Casimir bounds for Fe₇ as a sulfide-bridged vertex-sharing double cubane

Sites 1, 2, 3, 5, 6, 7 are Fe³⁺ (s = 5/2); site 4 is Fe²⁺ (s = 2). H = Σ J Sᵢ·Sⱼ over 12 bonds (model values, cm⁻¹):
J = 200 on 1–2, 1–3, 2–3, 5–6, 5–7, 6–7
J = 150 on 1–4, 2–4, 3–4, 4–5, 4–6, 4–7
Bound E₀, the lowest of its 233,280 energies, by splitting H into solvable pieces.

Bounds are rounded outwards (lower ones down, upper ones up). Gaps, the slack and its shares come from the printed numbers.

If H is a sum of pieces, E₀ is at least the sum of their lowest eigenvalues. S(A) sums the spins on the sites A, so S(A)² = Σ s(s+1) + 2Σ Sᵢ·Sⱼ. Two such spins of sizes a and b, coupled to c (written a ⊗ b → c), have S(A)·S(B) = [c(c+1) − a(a+1) − b(b+1)]/2. Images are under the 72 symmetries generated by (2 3), (6 7), (5 6), (1 2) and (1 5)(2 6)(3 7).

Minimizing each bond, E₀ ≥ −6×200×(5/2)×(5/2 + 1) − 6×150×2×(5/2 + 1) = −16800. That would need S₄·S(1,2,3,5,6,7) = −6×7 = −42, below its minimum −32.

A star is a site with some of its neighbours. A linear program shares the couplings among stars:
  50 S₄·S(1,2,3,5,6,7) ≥ −50×2×(15 + 1) = −1600
  100 S₁·S(2,3,4) ≥ −100×(5/2)×(7 + 1) = −2000; likewise S₂·S(1,3,4), S₃·S(1,2,4), S₅·S(4,6,7), S₆·S(4,5,7) and S₇·S(4,5,6)
Pairs in several pieces get their full J: 2×100 = 200 on 1–2; 100 + 50 = 150 on 1–4 (and pairs equivalent by symmetry). So E₀ ≥ −1600 − 6×2000 = −13600. No weights do better: ⟨Sᵢ·Sⱼ⟩ = −22/3 on 1–2, 1–3, 2–3, 5–6, 5–7, 6–7; −16/3 on 1–4, 2–4, 3–4, 4–5, 4–6, 4–7 obeys all such inequalities at this energy. But it makes S(1,2,3,4)² = 32.25 + 2×(−3×22/3 − 3×16/3) = −43.75, below its minimum 0.75.

Adding triangles and tetrahedra:
  75 S(1,2,3,4)² ≥ 75×(1/2)×(3/2) = 56.25; likewise S(4,5,6,7)²
  25 S(1,2,3)² ≥ 25×(1/2)×(3/2) = 18.75; likewise S(5,6,7)²
Pairs in several pieces get their full J: 150 + 50 = 200 on 1–2 (and pairs equivalent by symmetry). Subtract the squares' s(s+1) terms, 600×8.75 + 150×6 = 6150. So E₀ ≥ 2×56.25 + 2×18.75 − 6150 = −6000. Bicliques such as S(1,2)·S(3,4) gain nothing.

S(A)², S(B)² and S(A)·S(B) commute, so mixed pieces are solvable too, bonded or not:
  135 S₄·S(1,2,3,5,6,7) + 45 S(1,2,3,5,6,7)² is least at 2 ⊗ 3 → 1: 135×(−8) + 45×12 = −540
  −90 S(1,2,3)·S(5,6,7) + 40 S(1,2,3)² + 40 S(5,6,7)² is least at 15/2 ⊗ 15/2 → 15: −90×56.25 + 40×63.75 + 40×63.75 = 37.5
  15 S₄·S(1,2,3) + 15 S(1,2,3)² is least at 2 ⊗ 3/2 → 1/2: 15×(−4.5) + 15×3.75 = −11.25 [2 images]
Pairs in several pieces get their full J: 90 + 80 + 30 = 200 on 1–2; 135 + 15 = 150 on 1–4; 90 − 90 = 0 on 1–5 (and pairs equivalent by symmetry). Subtract the squares' s(s+1) terms, 600×8.75 = 5250. So E₀ ≥ −540 + 37.5 − 2×11.25 − 5250 = −5775.

Any state's mean energy bounds E₀ from above. A collinear state with 2, 4, 5 down frustrates 1–3, 2–4, 4–5, 6–7 and gives −4×1250 − 4×750 + 2×750 + 2×1250 = −4000. In a coupled state Sᵢ acts as gᵢS(A) (projection theorem), with g = 1 at first. Joining A to B adds the energy K times the product S(A)·S(B), where K = Σ J gᵢgⱼ over the bonds between them:
  S₂ with S₃, 5/2 ⊗ 5/2 → 2: product (6 − 8.75 − 8.75)/2 = −5.75, K = 200, energy −1150; g scales by 1/2 and 1/2.
  S₆ with S₇, 5/2 ⊗ 5/2 → 3: product (12 − 8.75 − 8.75)/2 = −2.75, K = 200, energy −550; g scales by 1/2 and 1/2.
  S₁ with S(2,3), 5/2 ⊗ 2 → 1/2: product (0.75 − 8.75 − 6)/2 = −7, K = 2×200×(1/2) = 200, energy −1400; g scales by (8.75 − 7)/0.75 = 7/3 and −4/3.
  S₅ with S(6,7), 5/2 ⊗ 3 → 3/2: product (3.75 − 8.75 − 12)/2 = −8.5, K = 2×200×(1/2) = 200, energy −1700; g scales by (8.75 − 8.5)/3.75 = 1/15 and 14/15.
  S(1,2,3) with S(5,6,7), 1/2 ⊗ 3/2 → 2: product (6 − 0.75 − 3.75)/2 = 0.75, K = 0, energy 0; g scales by (0.75 + 0.75)/6 = 1/4 and 3/4.
  S(1,2,3,5,6,7) with S₄, 2 ⊗ 2 → 0: product (0 − 6 − 6)/2 = −6, K = 150×(7/12) + 2×150×(−1/6) + 150×(1/20) + 2×150×(7/20) = 150, energy −900.
So E₀ ≤ −1150 − 550 − 1400 − 1700 − 900 = −5700, with S = 0.

method | certified E₀ | relative gap to −5700.0
12 bonds | ≥ −16800.0 | 195%
+ 81 stars | ≥ −13600.0 | 139%
+ 10 triangles and tetrahedra | ≥ −6000.0 | 5.3%
+ 6 bicliques | ≥ −6000.0 | 5.3%
4 pieces as above | ≥ −5775.0 | 1.3%
SDP, ⟨O†O⟩ ≥ 0 for O linear in the spins (3 moments, <0.1 s) | ≥ −5925.1 | 3.9%
SDP, O quadratic (19 moments, <0.1 s) | ≥ −5751.4 | 0.90%
collinear | ≤ −4000.0 | 30%
coupled | ≤ −5700.0 | 0
matrix-product state (4 multiplets kept, S = 0, 0.8 s) | ≤ −5699.99 | <0.001%

Uncertified ⟨Sᵢ·Sⱼ⟩, averaged over images, in the matrix-product state (coupled state in brackets): −4.00 (−4.00) on 1–2, −1.00 (−1.00) on 1–4. The last split's slack, −5700 + 5775 = 75, divides among its pieces by how far their means in that state (from unrounded correlations) exceed their minima:
piece | mean | minimum | share with images
−90 S(1,2,3)·S(5,6,7) + 40 S(1,2,3)² + 40 S(5,6,7)² | 112.5 | 37.5 | 100%
135 S₄·S(1,2,3,5,6,7) + 45 S(1,2,3,5,6,7)² | −540 | −540 | 0%
15 S₄·S(1,2,3) + 15 S(1,2,3)² | −11.25 | −11.25 | 0%